A sum of squares for two coupled anharmonic coordinates

(a) A particle in two dimensions has H = −∇² + V with V = x²y² + x²/4 + y²/4 (ħ²/2m = 1). E₀ is its lowest energy. Enclose E₀ between a sum of squares and a Gaussian.
(b) As in (a), with V = x²y² + x²/4 + y².
(c) As in (a), with V = x²y² + x²/4 + 4y².

Bounds are rounded outwards (lower ones down, upper ones up). Gaps and percentages come from the rounded numbers as printed.

(a) For any real vector field W, H = ΣAᵢ†Aᵢ + U with Aᵢ = ∂ᵢ + Wᵢ and U = V + div W − |W|². So E₀ ≥ min U.

W = (x/2, y/2) has div W = 1 and |W|² = x²/4 + y²/4, so
  U = x²y² + 1
and E₀ ≥ 1.

Upper bound. Let ψ² be Gaussian with variances (α, β) and mean 0, so that its kinetic energy is 1/(4α) + 1/(4β). Here ⟨V⟩ = αβ + α/4 + β/4. With α = 1/2 and β = 1/2, E₀ ≤ (1/2 + 1/2) + (1/4 + 1/8 + 1/8) = 3/2 = 1.5.

So 1.00 ≤ E₀ ≤ 1.50, a gap of 35% of the zero-point energy. Numerically (uncertified) E₀ ≈ 1.444. On the same scale the lower bound misses it by 31%, and the upper by 3.9%.

(b) W = (x/2, y/2) has div W = 1 and |W|² = x²/4 + y²/4, so
  U = x²y² + 3y²/4 + 1
and E₀ ≥ 1.

W = (x/2, y) has div W = 3/2 and |W|² = x²/4 + y², so
  U = x²y² + 3/2
and E₀ ≥ 3/2 = 1.5.

Upper bound. Here ⟨V⟩ = αβ + α/4 + β. With α = 2/3 and β = 1/3, E₀ ≤ (3/8 + 3/4) + (2/9 + 1/6 + 1/3) = 133/72 < 1.85.

So 1.50 ≤ E₀ ≤ 1.85, a gap of 19% of the zero-point energy. Numerically (uncertified) E₀ ≈ 1.808. On the same scale the lower bounds 1.00 and 1.50 miss it by 45% and 17%, and the upper by 2.3%.

(c) W = (x/2, y/2) has div W = 1 and |W|² = x²/4 + y²/4, so
  U = x²y² + 15y²/4 + 1
and E₀ ≥ 1.

W = (x/2, 2y) has div W = 5/2 and |W|² = x²/4 + 4y², so
  U = x²y² + 5/2
and E₀ ≥ 5/2 = 2.5.

Upper bound. Here ⟨V⟩ = αβ + α/4 + 4β. With α = 3/4 and β = 1/4, E₀ ≤ (1/3 + 1) + (3/16 + 3/16 + 1) = 65/24 < 2.709.

So 2.500 ≤ E₀ ≤ 2.709, a gap of 7.8% of the zero-point energy. Numerically (uncertified) E₀ ≈ 2.6914. On the same scale the lower bounds 1.000 and 2.500 miss it by 63% and 7.1%, and the upper by 0.65%.